The ground-state spin of Fe₆Cr₄ as a supertetrahedron

Sites 1, 2, 3, 4 are Cr³⁺ (s = 3/2); sites 5…10 are Fe³⁺ (s = 5/2). H = Σ J Sᵢ·Sⱼ over 24 bonds (model values, cm⁻¹):
J = 50 on 5–6, 5–7, 5–8, 5–9, 6–7, 6–8, 6–10, 7–9, 7–10, 8–9, 8–10, 9–10
J = 12 on 1–5, 1–6, 1–7, 2–5, 2–8, 2–9, 3–6, 3–8, 3–10, 4–7, 4–9, 4–10
Without diagonalizing, which total spin from 0 to 21 has the least energy E(S)? M is the total Sᶻ.

Bounds are rounded outwards (lower ones down, upper ones up). Differences and the percentage come from the printed bounds.

Lieb–Mattis fails on the loop 1–5–6–1, with its 3 antiferromagnetic bonds. A best collinear state turns 3, 4, 5, 7, 8 down and frustrates 1–6, 2–9, 3–8, 4–7, 5–7, 5–8, 6–10, 9–10, for an energy −4290 + 2×1430 = −1430 and |M| = 0. Others tie with it at |M| = 1.

S(A) sums the spins on the sites A, and a ⊗ b → c gives the sizes of two spins and of their sum. In a coupled state Sᵢ acts as gᵢS(A) (projection theorem), with g = 1 at first. Joining A to B adds the energy K times the product S(A)·S(B), where K = Σ J gᵢgⱼ over the bonds between them:
  Align S(5,10) to 5: g = 1/2.
  Align S(6,9) to 5: g = 1/2.
  Align S(7,8) to 5: g = 1/2.
  S(6,9) with S(7,8), 5 ⊗ 5 → 5: product (30 − 30 − 30)/2 = −15, K = 4×50×(1/2)×(1/2) = 50, energy −750; g scales by 1/2 and 1/2.
  S₂ with S₄, 3/2 ⊗ 3/2 → 0: product (0 − 3.75 − 3.75)/2 = −3.75, K = 0, energy 0.
  S₁ with S₃, 3/2 ⊗ 3/2 → 0: product (0 − 3.75 − 3.75)/2 = −3.75, K = 0, energy 0.
  S(5,10) with S(6,7,8,9), 5 ⊗ 5 → 0: product (0 − 30 − 30)/2 = −30, K = 8×50×(1/4)×(1/2) = 50, energy −1500.
So min E ≤ −750 − 1500 = −2250, with S = 0. A matrix-product state certifies E(0) ≤ −2262.7. Any sector with a lower bound above that is out.

Split H − 186M into solvable pieces, whose minima add up to a lower bound. M′ is a piece's own M:
  19 S(5,6,7)² − 57M′ is least at spin 1/2: 19×0.75 − 57×(1/2) = −14.25; likewise S(5,8,9)², S(6,8,10)² and S(7,9,10)²
  6 S(1,5,6,7)² − 36M′ is least at spin 2: 6×6 − 36×2 = −36; likewise S(2,5,8,9)², S(3,6,8,10)² and S(4,7,9,10)²
Bonds in several pieces get their full J: 38 + 12 = 50 on 5–6 (and bonds equivalent by symmetry). The pieces' fields total 36 on 1, 2, 3, 4; 2×57 + 2×36 = 186 on 5…10. The field missing on single spins costs at most 4×150×(3/2) = 900. Subtract the squares' s(s+1) terms, 2715. The sum is −4×14.25 − 4×36 − 900 − 2715 = −3816, so at M = S, E(S) ≥ −3816 + 186S. That reaches −2262.7 at S ≈ 8.35, and excludes S ≥ 9.

A moment bound minimizes ⟨H⟩ requiring only ⟨O†O⟩ ≥ 0 for spin polynomials O of a given degree (at degree 3, scalars and vectors on connected sites), and that S² acts as S(S+1) in the moments used. Optimality adds two facts about a sector's lowest state: ⟨[H, Sᵢ·Sⱼ×Sₖ]⟩ = 0, and ⟨[O, [H, O]]⟩ ≥ 0 for O = Σ c Sᵢ·Sⱼ. Certified bounds on E(S) (costs are for S = 0), with a dash where one wasn't run:
S | multiplets | degree 1 (5 moments, <0.1 s) ≥ | degree 2 (69, <0.1 s) ≥ | + optimality (69, 0.1 s) ≥ | + degree 3 (543, 2 s) ≥ | trial ≤
0 | 20,156 | −2646.7 | −2271.2 | −2269.6 | −2263.9 | −2262.7
1 | 58,140 | −2646.7 | −2270.9 | −2269.5 | −2263.9 | −2262.2
2 | 89,565 | −2646.7 | −2270.0 | −2268.8 | −2263.5 | −2261.2
3 | 111,365 | −2646.7 | −2268.5 | −2267.3 | −2262.6 | –
4 | 122,109 | −2646.7 | −2266.2 | −2265.1 | −2261.3 | –
5 | 122,101 | −2646.7 | −2263.2 | −2262.2 | – | –
6 | 113,115 | −2646.7 | −2255.3 | – | – | –
7 | 97,875 | −2635.5 | −2168.4 | – | – | –
8 | 79,421 | −2577.0 | −2031.6 | – | – | –
The spins not listed are already excluded.

Degree 1 removes none; degree 2 removes S = 6, 7 and 8; optimality removes S = 5; degree 3 removes S = 3 and 4. E(0) is enclosed to 1.2 cm⁻¹ (0.053% of 2262.7). The bounds don't decide among S = 0, 1 and 2. The trial energy for S = 1 is 0.5 cm⁻¹ above that for 0, and E(1) is enclosed to 1.7.

Uncertified, symmetrized ⟨Sᵢ·Sⱼ⟩ at S = 0 in the last relaxation (trial state in brackets), for one bond of each symmetry class: −0.21 (−0.19) on 1–5, −3.72 (−3.73) on 5–6.